Stability against breakup of charges (+2, −3, −2, +3) of masses (10, 3, 2, 1)

Four point charges move in continuous three-dimensional space, with H = Σ pᵢ²/2mᵢ + Σᵢ<ⱼ qᵢqⱼ/rᵢⱼ and ħ = 1. Particles 1 to 4 have charges +2, −3, −2, +3 and masses 10, 3, 2, 1. E is the bottom of the spectrum, at zero total momentum. Labels such as 12 name groups of particles. Is there a bound state, and by how much?

All bounds are rounded outwards (lower ones down, upper ones up), with T and the required −V rounded up. Percentages come from the printed numbers and, except the first trial function's, are rounded down.

By the HVZ theorem the continuum starts at the lowest breakup into two fragments. A trial energy proves binding only against lower bounds on those. A fragment with no attraction counts as 0, and a pair with attraction −g/r and ν = 1/mᵢ + 1/mⱼ has −g²/(2ν). Triples are bounded below by a verified local energy (Barta) or by their pairs. Upper bounds come from Gaussians or from their own breakups. Rounded outwards:
12: g = 6, ν = 13/30, energy [−41.539, −41.538]
13: g = 4, ν = 0.6, energy [−13.334, −13.333]
24: g = 9, ν = 4/3, energy −30.375
34: g = 6, ν = 1.5, energy −12
123: [−41.587, −41.538], not shown to be below its pair 12
124: [−46.548, −46.434], at least 11% below its pair 12
134: [−13.360, −13.333], not shown to be below its pair 13
234: [−30.424, −30.375], not shown to be below its pair 24

The breakups are:
fragments | their charges | energy
12 + 34 | −1, +1 | [−53.539, −53.538]
124 + 3 | +2, −2 | [−46.548, −46.434]
13 + 24 | 0, 0 | [−43.709, −43.708]
123 + 4 | −3, +3 | [−41.587, −41.538]
234 + 1 | −2, +2 | [−30.424, −30.375]
134 + 2 | +3, −3 | [−13.360, −13.333]
14 + 23 | +5, −5 | 0
The lowest is 12 + 34. If the lowest breakup has oppositely charged fragments, their 1/r tail binds them. So it's enough to get below the breakups whose fragments aren't oppositely charged, which lie at or above −43.709 (13 + 24). The fragments 12 + 34 already do, so the system is bound whatever a trial function gives.

A first trial function is exp(−Σ aᵢⱼrᵢⱼ²), with a₁₂ = 54, a₁₃ = 0.54, a₂₄ = 0.45, a₃₄ = 4.3 and the rest zero. Its kinetic energy is (3/2)Σaν ≈ (3/2)(54 × 13/30 + 0.54 × 0.6 + 0.45 × 4/3 + 4.3 × 1.5) ≈ 46.2. Each ⟨1/r⟩ is √(8/(πΩ)), where Ω is the pair's resistance in a network of conductances aᵢⱼ: Ω₁₂ = 0.01844, Ω₁₃ = 1.059, Ω₁₄ = 1.080, Ω₂₃ = 1.062, Ω₂₄ = 1.080, Ω₃₄ = 0.2201. The potential energy is −6 × 11.75 − 4 × 1.551 + 6 × 1.536 + 6 × 1.548 − 9 × 1.536 − 6 × 3.401 ≈ −92.4. The total, about −46.2, is 14% short of −53.539.

Sums of such Gaussians, with every aᵢⱼ locally optimized as a random search adds terms, under a growing cap on their widths, give in ball arithmetic the upper bounds U. Margins are relative, and rounded down.
Gaussians | U | margin below −53.539 | seconds
1 | −46.3 | −13.6% | 0.02
3 | −52.7 | −1.57% | 0.08
8 | −54.5 | 1.79% | 0.2
20 | −55.399 | 3.47% | 0.8
60 | −55.650 | 3.94% | 2.3
200 | −55.676 | 3.99% | 11

U first passes −53.539 with eight Gaussians. The system is bound, by at least 2.13. A separate splitting of H into triples gives E ≥ −59.61, so the binding energy is at most 6.08.

In the last trial state (⟨1/r⟩ is rounded so as to raise the energy, and ⟨r⟩ is uncertified):
pairs | qᵢqⱼ | ⟨1/r⟩ | ⟨r⟩ | ⟨r⟩ of the pair alone
12 | −6 | 13.321 | 0.115 | 0.108
13 | −4 | 2.7389 | 0.511 | 0.225
14 | +6 | 3.0240 | 0.472 | –
23 | +6 | 2.5384 | 0.520 | –
24 | −9 | 3.3854 | 0.465 | 0.222
34 | −6 | 3.8956 | 0.382 | 0.375
Its potential energy is thus V ≤ −111.34, and its kinetic energy is found to be T ≤ 91.961/m₁ + 92.583/m₂ + 8.9085/m₃ + 11.166/m₄. For other masses the same state, best dilated, gives E ≤ −V²/(4T). That proves binding if it's below each breakup whose fragments don't have opposite charges, since a 1/r tail binds any that do. For example:
change | T | E ≤ | those breakups ≥ | verdict
m₁ × 0.8 | 57.977 | −53.45 | −43.18 (13 + 24) | bound
m₁ × 1.25 | 53.839 | −57.56 | −44.17 (13 + 24) | bound
m₂ × 0.8 | 63.393 | −48.88 | −41.93 (13 + 24) | bound
m₂ × 1.25 | 49.506 | −62.60 | −45.31 (13 + 24) | bound
m₃ × 0.8 | 56.791 | −54.57 | −41.41 (13 + 24) | bound
m₃ × 1.25 | 54.787 | −56.56 | −46.38 (13 + 24) | bound
m₄ × 0.8 | 58.469 | −53.00 | −38.92 (13 + 24) | bound
m₄ × 1.25 | 53.445 | −57.98 | −49.07 (13 + 24) | bound
At the original masses it's enough that −V ≥ 109.20 > √(4 × 55.678 × 53.539). The repulsions add up to at most 33.38 and can only raise thresholds, so they could all be 6.4% stronger.